A gap from dropping squares of the density: one B–N π bond and one lone pair of the molecule N=BO with its N–B–O angle at 105°

The molecule BH₂NO (SMILES N=BO), with its N–B–O angle set to 105°. Bond lengths in Å: N–B 1.25. We keep 4 electrons in 5 localized RHF/6-31G* orbitals, and freeze the other 18. Filled in the mean field: 1 = p(O), 2 = π(N–B). Empty: 3 = π*(N–B), 4 = outer p(O), 5 = outer p(N). Outer orbitals lie beyond the valence shells.
H = Σ h_pq E_pq + ½ Σ (pq|rs) (E_pq E_rs − δ_qr E_ps), where E_pq = a†_p↑ a_q↑ + a†_p↓ a_q↓. It is defined by these rounded integrals, in millihartree, with h_pq = h_qp and (pq|rs) = (qp|rs) = (rs|pq). Any others are small, and are set to zero.
h11 = −1823, h22 = −1514, h33 = −1112, h44 = −374, h55 = −364, h12 = −7, h13 = −5, h14 = 216, h15 = 46, h23 = −40, h24 = −31, h25 = 142, h34 = 16, h35 = −39, h45 = 5
(11|11) = 761, (11|22) = 270, (11|33) = 336, (11|44) = 614, (11|55) = 264, (22|22) = 562, (22|33) = 432, (22|44) = 258, (22|55) = 484, (33|33) = 464, (33|44) = 306, (33|55) = 368, (44|44) = 544, (44|55) = 253, (55|55) = 459
(12|12) = 1, (13|13) = 4, (14|14) = 136, (15|15) = 8, (23|23) = 100, (24|24) = 5, (25|25) = 84, (34|34) = 6, (35|35) = 54, (45|45) = 29
(11|13) = 9, (11|14) = −182, (11|15) = −39, (11|23) = −31, (11|24) = 5, (11|25) = −21, (11|34) = −9, (11|35) = 13, (11|45) = 82, (22|13) = −3, (22|14) = −17, (22|15) = −4, (22|23) = 101, (22|24) = 22, (22|25) = −100, (22|34) = 24, (22|35) = −93, (22|45) = −55, (33|12) = 2, (33|13) = −3, (33|14) = −36, (33|15) = −7, (33|23) = −10, (33|24) = 14, (33|25) = −70, (33|34) = 6, (33|35) = −25, (33|45) = −17, (44|13) = 6, (44|14) = −119, (44|15) = −25, (44|23) = −20, (44|24) = 4, (44|25) = −21, (44|34) = −6, (44|35) = 7, (44|45) = 68, (55|13) = −1, (55|14) = −19, (55|15) = −5, (55|23) = 101, (55|24) = 20, (55|25) = −81, (55|34) = 20, (55|35) = −83, (55|45) = −48
(12|13) = −1, (12|23) = −1, (13|14) = −5, (13|23) = 1, (13|34) = −2, (13|45) = 1, (14|15) = 29, (14|23) = 7, (14|24) = −1, (14|25) = 3, (14|34) = 4, (14|35) = −4, (14|45) = −23, (15|23) = 1, (15|34) = 1, (15|35) = −1, (15|45) = −5, (23|24) = 13, (23|25) = −49, (23|34) = 15, (23|35) = −60, (23|45) = −28, (24|25) = −19, (24|34) = 2, (24|35) = −12, (24|45) = −3, (25|34) = −13, (25|35) = 53, (25|45) = 15, (34|35) = −13, (34|45) = −6, (35|45) = 22

The aim is a proved window on the lowest singlet level, with a gap that comes from an operator below H whose levels can be written down. The exact low levels and their states were computed first, by diagonalization. No proof relies on them, but they were used to pose the problem, and help to choose where to start, which bounds to try or keep and when to stop. A ket such as |2ud00⟩ is the normalized, spin-adapted configuration with those occupations n1, n2, …, where u and d are single electrons that raise and lower the running spin by ½ (Condon–Shortley phases, creators in orbital order). Numbers are shown rounded, so 0.00 need not be exactly zero, and bounds are rounded outwards. Any number whose inputs aren't all shown comes from unrounded values, and a list of the lowest or largest may stop within a tie.

Setting up
E₁ ≤ E₂ ≤ … are the levels of H on the 50 singlet configurations of 4 electrons.
Measure energies from ⟨22000|H|22000⟩ = 2h11 + 2h22 + (11|11) + (22|22) + 4(11|22) − 2(12|12) = −2·1823 − 2·1514 + 761 + 562 + 4·270 − 2 = −4273. The mean field of |22000⟩, F_pq = h_pq + Σ_r n_r [(pq|rr) − ½(pr|rq)], has F11 = −523, F22 = −413, F33 = 320, F44 = 1229, F55 = 1040, F34 = 38, F35 = −150 and F45 = 49, with the rest at most 7 in size.
The lowest diagonal energies:
  |22000⟩ at 0
  ⟨2ud00|H|2ud00⟩ = F33 − F22 − (22|33) + 2(23|23) = 320 + 413 − 432 + 2·100 = 501 (π → π*)
  ⟨u2d00|H|u2d00⟩ = F33 − F11 − (11|33) + 2(13|13) = 320 + 523 − 336 + 2·4 = 515 (p(O) → π*)
  |ud200⟩ at 879, |20200⟩ at 964

A trial state for E₁
Let ψ be the normalized lowest state in a trial space of selected configurations, with the mean μ (an upper bound), the residual r = (H − μ)ψ and the variance σ² = |r|². Select |22000⟩. Then μ = 0.0 and σ² = 43500. Adding a configuration f, with residual r and Δ = H_ff − μ, should lower μ by the second-order gain √(Δ²/4 + r²) − Δ/2 ≈ r²/Δ. Each addition cancels its share of σ², but brings new residuals.
Candidates to add:
  |20200⟩ (π² → π*²): r = 100, Δ = 964, gain 10, share 23%
  |20u0d⟩ (π² → π* outer p(N)): r = −69, Δ = 1522, gain 3.1, share 11%
  |20002⟩ (π² → outer p(N)²): r = 84, Δ = 2159, gain 3.3, share 16%
  |02020⟩ (p(O)² → outer p(O)²): r = 136, Δ = 2625, gain 7.0, share 43%
Add |20200⟩, |20002⟩ and |02020⟩, the best three of these for μ. Then μ = −19.99 and σ² = 7420. If the first level is E and the second is at least β > μ, then ⟨(H − E)(H − β)⟩ ≥ 0 gives Temple's bound E ≥ μ − σ²/(β − μ), whose last term is the loss.

Dropping every square
For any occupations ν, put ρ_pp = n_p − ν_p and, for p < q, ρ_pq = E_pq + E_qp. With a and b running over these pairs, H = c + Σ u_a ρ_a + W, where W = ½ Σ (a|b) ρ_a ρ_b and u_pq = h_pq + Σ_r [ν_r (pq|rr) − ½(pr|rq)]. Any part of W with a positive definite matrix is a sum of squares and can be dropped, as in Onsager's argument.
Take ν from |22000⟩, so that u_pq = F_pq + ½ Σ_r (ν_r − 1)(pr|rq):
  u11 = −523 + ½(761 + 1 − 4 − 136 − 8) = −216
  u22 = −413 + ½(1 + 562 − 100 − 5 − 84) = −226
  u33 = 320 + ½(4 + 100 − 464 − 6 − 54) = 110
  u44 = 1229 + ½(136 + 5 − 6 − 544 − 29) = 1010
  u55 = 1040 + ½(8 + 84 − 54 − 29 − 459) = 815
  u14 = 0 + ½(−182 + 2 + 119 + 5) = −28
  u23 = 0 + ½(−1 + 101 + 10 − 2 − 53) = 27.5
  u25 = 0 + ½(−100 + 60 + 3 + 81) = 22
  u35 = −150 + ½(−49 + 25 + 6 + 83) = −117.5
  u12 = −7, u13 = 3, u15 = −6.5, u24 = −5, u34 = 31, u45 = 50.5
There W has the mean ½ Σ (pq|pq)⟨ρ_pq²⟩ = 4 + 136 + 8 + 100 + 5 + 84 = 337, so c = −337. The rounded matrix (a|b) is positive definite, by an exact check, once 0.5 is added to each (pq|pq) with p < q. As ρ_pq² ≤ 4, this shows that W ≥ −½·0.5·4·10 = −10. That leaves the one-electron operator 537 + Σ u_pq E_pq. Rotating the orbitals to diagonalize u turns its diagonal into −213.4, −232.6, 92.3, 1023.0 and 823.7. The lowest fillings in this sector:
  22000, one singlet: 537 − 2·213.4 − 2·232.6 = −355.0
  12100, one singlet: −355.0 + 213.4 + 92.3 = −49.3
  21100, one singlet: −354.95 + 232.6 + 92.32 = −30.0
So E₁ ≥ −355 and E₂ ≥ −50. With β = −50, which isn't above μ, there's no bound yet.

Keeping the Coulomb terms
For a diagonal bound, keep back C = ½κ Σ (pp|qq) ρ_pp ρ_qq − ½η Σ ρ_pp² from W, and borrow ½ε ρ_pq² for each p < q, with ε large enough that the rest is positive definite given Σ ρ_pp = 0. Since ρ_pq is at most m = 2 − |n_p + n_q − 2| in size, H is at least the diagonal B = c + Σ u_pp ρ_pp + C − Σ |u_pq| m − ½ε Σ m². Scan 21 pairs of κ and η. With β for level 2 of B, these rows have the best pair and some others:
  κ = 0 and η = 0: ε = 0.5, β = −315
  κ = 0.5 and η = 0: ε = 102, β = −1188
  κ = 0.8 and η = 0: ε = 505.5, β = −6332.5
  κ = 1 and η = 5: ε = 13326, β = −185780.5
  κ = 1 and η = 10: ε = 6573.5, β = −91255.5
  κ = 1 and η = 20: ε = 3197.5, β = −44011.5
  κ = 1 and η = 40: ε = 1510, β = −20426.5
With κ = 0 and η = 0, an exact check allows ε = 0.5, and B is lowest in this sector for these occupations:
  22000, one singlet: −337 + 0 + 0 − 184 − 6 = −527
  21100, one singlet: −337 + 336 + 0 − 309.5 − 4.5 = −315
  12100, one singlet: −337 + 326 + 0 − 277.5 − 4.5 = −293
So E₁ ≥ −527 and E₂ ≥ −315. With β = −315, which isn't above μ, there's no bound yet.

Giving the squares back to the lowest configurations
On |22000⟩, |2ud00⟩, |u2d00⟩, |20200⟩, |ud200⟩ and |02200⟩, B is −527, −315, −293, −106, −82.5 and −62, whereas H_ff is 0, 501, 515, 964, 879 and 1575. On the rest, B ≥ 379. Of six such sets of lowest configurations that were tried, this one best combines a wide gap with a small matrix.
Let i and j run over a model space, and on the span of the other configurations let H be at least a diagonal matrix with entries b_f > e. Completing the square in their amplitudes folds them into the effective Hamiltonian M_ij = H_ij − Σ_f H_if H_fj/(b_f − e) (Löwdin's partitioning). As H − e has no more negative eigenvalues than M − e, and M falls as e rises, level k is at least the lesser of e and M's k-th eigenvalue.
Fold into |22000⟩, |2ud00⟩, |u2d00⟩, |20200⟩, |ud200⟩ and |02200⟩, with b_f = B_f and e = 220. This e is a round value near the best one, which was found numerically. The largest terms:
  |2u00d⟩: couplings 0, −155, 0, −85, 0, 0; H_ff = 1137, b_f − e = 159.5
  |20u0d⟩: couplings −69, −30, 0, −54, 0, 0; H_ff = 1522, b_f − e = 370
  |u200d⟩: couplings −1.4, 2, −163, 0, 60, 0; H_ff = 1315, b_f − e = 163.5
  |udu0d⟩: couplings −1, 2.8, 77, −1, −169, 0; H_ff = 1571, b_f − e = 321.5
  |02ud0⟩: couplings −7.1, 0, 144, 0, −7, 81; H_ff = 1908, b_f − e = 639
  |02u0d⟩: couplings 0, 0, 31, 0, −1, −284; H_ff = 2401, b_f − e = 396
  |0u2d0⟩: couplings 0, 5, −7, 0, 129, 5.7; H_ff = 2258, b_f − e = 909.5
Then:
  M11 = 0 − 69²/370 − 136²/1557 − 84²/1063 − … = −34
  M22 = 501 − 155²/159.5 − 136²/1829 − 75²/1063 − … = 325
  M33 = 515 − 163²/163.5 − 144²/639 − 77²/321.5 − … = 283
  M44 = 964 − 85²/159.5 − 136²/2098 − 54²/370 − … = 894
  M35 = −22 + 163·60/163.5 + 77·169/321.5 + 84·53/1478 + … = 85
M's lower triangle:
  |22000⟩: −34
  |2ud00⟩: −12, 325.5
  |u2d00⟩: −2, 8, 283
  |20200⟩: 85, −248, 1, 894
  |ud200⟩: −1, −1, 84.5, −6, 725.1
  |02200⟩: 5, 1, −14, 1, −4, 1346
Its lowest eigenvalues are −42, 232, 269, 740.5 and 994. So E₂ ≥ 220. With β = 220, E₁ ≥ −19.99 − 7420/240 = −51.0.
Keeping squares within bonds was also tried, and gives β = −223 (computed), so it isn't used.

Improving the trial state for E₁
Candidates to add:
  |20u0d⟩: r = −0.993·69.3 + 0.099·54 + 0.036·136 = −58.6, Δ = 1542, gain 2.2, share 46%
  |200ud⟩ (π² → outer p(O) outer p(N)): r = −0.993·26.87 − 0.036·130 + 0.099·18.4 = −29.5, Δ = 2564, gain 0.34, share 12%
  |020ud⟩ (p(O)² → outer p(O) outer p(N)): r = 0.993·41 + 0.051·25 = 42, Δ = 2766, gain 0.64, share 24%
  |00220⟩: r = −0.099·136 − 0.0511·100 = −18.57, Δ = 3541, gain 0.097, share 5%
Add |20u0d⟩, |200ud⟩ and |020ud⟩, the best three of these for the window. Then μ = −23.2 and σ² = 1590. So E₁ ≥ −23.17 − 1590/243 = −29.8.

Result
So E₁ lies in [−29.8, −23.1], a window of 6.7. Diagonalization gives E₁ = −24.18 and E₂ = 394 (computed).
Temple's loss with each β, for the states with σ² = 7420 and 1590:
  no squares kept, β = −50: no bound
  Coulomb terms, β = −315: no bound
  folding, β = 220: 31 and 6.5
  the exact E₂, β = 394: 18 and 3.8

A second case: two B–N π bonds of the molecule N=BO with its N–B bond stretched to 1.45 Å

The molecule BH₂NO (SMILES N=BO), with its N–B bond stretched from 1.25 to 1.45 Å. We keep 4 electrons in 4 localized RHF/6-31G* orbitals, and freeze the other 18. Filled in the mean field: 1 = π(N–B), 2 = π′(N–B). Empty: 3 = π*′(N–B), 4 = π*(N–B).
Now H has these integrals:
h11 = −1873, h22 = −1843, h33 = −1189, h44 = −1171, h12 = −6, h13 = 8, h14 = −260, h23 = −278, h24 = 8, h34 = 25
(11|11) = 546, (11|22) = 489, (11|33) = 381, (11|44) = 401, (22|22) = 532, (22|33) = 406, (22|44) = 378, (33|33) = 450, (33|44) = 413, (44|44) = 450
(12|12) = 26, (13|13) = 13, (14|14) = 95, (23|23) = 100, (24|24) = 9, (34|34) = 19
(11|12) = 3, (11|13) = −2, (11|14) = 101, (11|23) = 92, (11|24) = −1, (11|34) = −6, (22|12) = 3, (22|13) = −1, (22|14) = 82, (22|23) = 103, (22|24) = −2, (22|34) = −5, (33|12) = −1, (33|13) = 1, (33|14) = −8, (33|23) = −13, (33|34) = −1, (44|12) = −1, (44|14) = −18, (44|23) = −10, (44|24) = 1, (44|34) = −1
(12|13) = 8, (12|14) = 2, (12|23) = 2, (12|24) = 6, (12|34) = 12, (13|14) = −2, (13|23) = −2, (13|24) = 9, (13|34) = −4, (14|23) = 77, (14|24) = −2, (14|34) = −3, (23|24) = −2, (23|34) = −3, (24|34) = −3

The aim is a proved window on the lowest singlet level, with a gap that comes from an operator below H whose levels can be written down. Again the exact levels and states were used to pose the problem, and help to choose where to start, which bounds to try or keep and when to stop.

Setting up
E₁ ≤ E₂ ≤ … are the levels of H on the 20 singlet configurations of 4 electrons.
Measure energies from ⟨2200|H|2200⟩ = 2h11 + 2h22 + (11|11) + (22|22) + 4(11|22) − 2(12|12) = −2·1873 − 2·1843 + 546 + 532 + 4·489 − 2·26 = −4450. The mean field of |2200⟩ has F11 = −375, F22 = −359, F33 = 272 and F44 = 283, with the rest at most 7 in size.
The lowest diagonal energies:
  |2200⟩ at 0
  ⟨2u0d|H|2u0d⟩ = F44 − F22 − (22|44) + 2(24|24) = 283 + 359 − 378 + 2·9 = 282 (π′ → π*)
  ⟨u2d0|H|u2d0⟩ = F33 − F11 − (11|33) + 2(13|13) = 272 + 375 − 381 + 2·13 = 292 (π → π*′)
  ⟨2ud0|H|2ud0⟩ = F33 − F22 − (22|33) + 2(23|23) = 272 + 359 − 406 + 2·100 = 425 (π′ → π*′)
  |u20d⟩ at 447, |2002⟩ at 772

A trial state for E₁
Select |2200⟩. Then μ = 0.0 and σ² = 40600.
Candidates to add:
  |2020⟩ (π′² → π*′²): r = 100, Δ = 820, gain 12, share 25%
  |uudd⟩ (π π′ → π*′ π*): r = 118, Δ = 905.5, gain 15, share 34%
  |udud⟩: r = −86, Δ = 778.5, gain 9.4, share 18%
  |0202⟩ (π² → π*²): r = 95, Δ = 898, gain 9.9, share 22%
Add them all. Then μ = −34.85 and σ² = 9510.

Dropping every square
Take ν from |2200⟩, so that u_pq = F_pq + ½ Σ_r (ν_r − 1)(pr|rq):
  u11 = −375 + ½(546 + 26 − 13 − 95) = −143
  u22 = −359 + ½(26 + 532 − 100 − 9) = −134.5
  u33 = 272 + ½(13 + 100 − 450 − 19) = 94
  u44 = 283 + ½(95 + 9 − 19 − 450) = 100.5
  u14 = −1 + ½(101 + 6 + 4 + 18) = 63.5
  u23 = 1 + ½(8 + 103 + 13 + 3) = 64.5
  u12 = 5, u13 = 3, u24 = 3, u34 = 6
There W has the mean ½ Σ (pq|pq)⟨ρ_pq²⟩ = 13 + 95 + 100 + 9 = 217, so c = −217. The matrix (a|b) is positive definite, by an exact check, so W ≥ 0. That leaves the one-electron operator 338 + Σ u_pq E_pq. Rotating the orbitals to diagonalize u turns its diagonal into −160.1, −149.9, 105.7 and 121.3. The lowest fillings in this sector:
  2200, one singlet: 338 − 2·160.1 − 2·149.95 = −282.1
  2110, one singlet: −282.1 + 149.95 + 105.73 = −26.4
  1210, one singlet: −282.1 + 160.1 + 105.7 = −16.3
So E₁ ≥ −283 and E₂ ≥ −27. With β = −27, E₁ ≥ −34.85 − 9510/7.85 = −1250.

Keeping squares within bonds
To keep more, split the orbitals into pieces, and keep back from W some squares within single pieces. Borrow ½ε ρ_pq² for each pair across pieces, with ε the least whole number that makes the rest positive definite given Σ ρ_pp = 0. For such a pair u ρ_pq − ½ε ρ_pq² ≥ −(|u| + ε) m, where m can be n_p + n_q, 2 or 4 − n_p − n_q, and we take these for ν_p + ν_q below, at and above 2. What remains is a sum of independent pieces, whose levels add.
The pieces are (1,4) and (2,3). With nothing kept, ε = 0 and level 2 is β = −44, with the second singlet of (2,3). Each round scans a grid of multiples for each square, and a grid of changes to all of them at once. Each row is the best of one scan.
Changing these multiples of squares, with any others as they were (a negative one is borrowed):
  15(ρ14 − 0.6(ρ44 − ρ11))²: ε = 0, β = −5
  15(ρ23 − 0.6(ρ33 − ρ22))²: ε = 0, β = −4
  10(ρ11 + ρ44)²: ε = 0, β = −44
  5(ρ14 − 0.6(ρ44 − ρ11))², 5(ρ23 − 0.6(ρ33 − ρ22))² and 25(ρ11 + ρ44)²: ε = 0, β = 8
Keep 5(ρ14 − 0.6(ρ44 − ρ11))², 5(ρ23 − 0.6(ρ33 − ρ22))² and 25(ρ11 + ρ44)². Level 2 then has the second singlet of (2,3).
Changing these multiples of squares:
  10(ρ14 − 0.6(ρ44 − ρ11))²: ε = 0, β = 23
  10(ρ23 − 0.6(ρ33 − ρ22))²: ε = 0, β = 24
  10(ρ11 + ρ44)²: ε = 0, β = −3
Keep 10(ρ23 − 0.6(ρ33 − ρ22))². Level 2 then has three electrons in (1,4) and one electron in (2,3). Another round finds nothing worth keeping.
Keeping 5(ρ14 − 0.6(ρ44 − ρ11))² + 10(ρ23 − 0.6(ρ33 − ρ22))² + 25(ρ11 + ρ44)², an exact check allows ε = 0. The pairs across pieces take c to −229 and the u_pp to −138, −129.5, 88 and 94.5. Each piece's levels, for 0, 1, 2, … electrons:
  (1,4): 383; 159, 427; singlets −14, 266, 521 and triplet 240; 116, 384; 296
  (2,3): 273; 137, 396; singlets −0.4, 284, 521 and triplet 232; 95, 354; 190
The lowest sums that can be a singlet:
  nothing excited: −229 − 14.3 − 0.4 = −243.7
  three electrons in (1,4) and one electron in (2,3): −229 + 116 + 136.6 = 23.6
  one electron in (1,4) and three electrons in (2,3): −229 + 159.5 + 95.1 = 25.6
So E₁ ≥ −244 and E₂ ≥ 23. With β = 23, E₁ ≥ −34.85 − 9510/57.85 = −200.
Keeping the Coulomb terms was also tried, but no try beats the β = −261.5 of a diagonal bound without them (computed), so it isn't used. Treating the lowest few configurations exactly was also tried, and gives β = −50 in the best try (computed), so it isn't used.

Improving the trial state for E₁
Candidates to add:
  |2ud0⟩: r = 0.097·163 + 0.086·99 + 0.077·71 + 0.985·1.4 = 31, Δ = 460, gain 2.1, share 10%
  |u20d⟩ (π → π*): r = 0.0837·170 + 0.0855·110 + 0.077·79 − 0.985·1.4 = 28.3, Δ = 482, gain 1.7, share 8%
  |u02d⟩ (π π′² → π*′² π*): r = 0.097·242 + 0.086·266 + 0.077·138 = 57, Δ = 1565, gain 2.1, share 34%
  |0220⟩: r = 0.985·13 − 0.097·26 − 0.084·19 + 0.086·16 + … = 11, Δ = 827, gain 0.15, share 1%
  |0ud2⟩ (π² π′ → π*′ π*²): r = 0.084·272 + 0.086·257 + 0.077·134 = 55, Δ = 1621, gain 1.9, share 32%
  |0022⟩ (π² π′² → π*′² π*²): r = −0.0855·118 − 0.097·95 − 0.0837·100 − 0.0766·86 = −34.26, Δ = 2279, gain 0.515, share 12%
Add all but |0220⟩ and |0022⟩, the best four of these for the window. Then μ = −41.0 and σ² = 478. So E₁ ≥ −41.04 − 478/64.0 = −48.6. Choosing by share gives μ = −40.5, σ² = 544, E₁ ≥ −49.1. From here, aim for a window of at most 1 on E₁.
The largest |r| are 13 on |0022⟩, 11 on |0220⟩ and 7.2 on |2002⟩. Totals above each cut:
  above 10: two configurations, gain 0.23, share 63%
  above 5: three configurations, gain 0.30, share 74%
  above 3: nine configurations, gain 0.51, share 99.99%
This step's goal is to bring the window on E₁ below 0.92. Of the cuts on |r| that were tried (10, 5 and 3), take the highest that meets the goal. Add all above 3, which takes the trial space from nine to 18 configurations. Then μ = −41.513 and σ² = 5.77. So E₁ ≥ −41.5129 − 5.77/64.5 = −41.603.

Result
So E₁ lies in [−41.603, −41.512], a window of 0.091. Diagonalization gives E₁ = −41.5171 and E₂ = 233 (computed).
Temple's loss with each β, for the states with σ² = 9510 and 5.775:
  no squares kept, β = −27: 1200 and 0.40
  squares within bonds, β = 23: 160 and 0.0895
  the exact E₂, β = 233: 35.5 and 0.021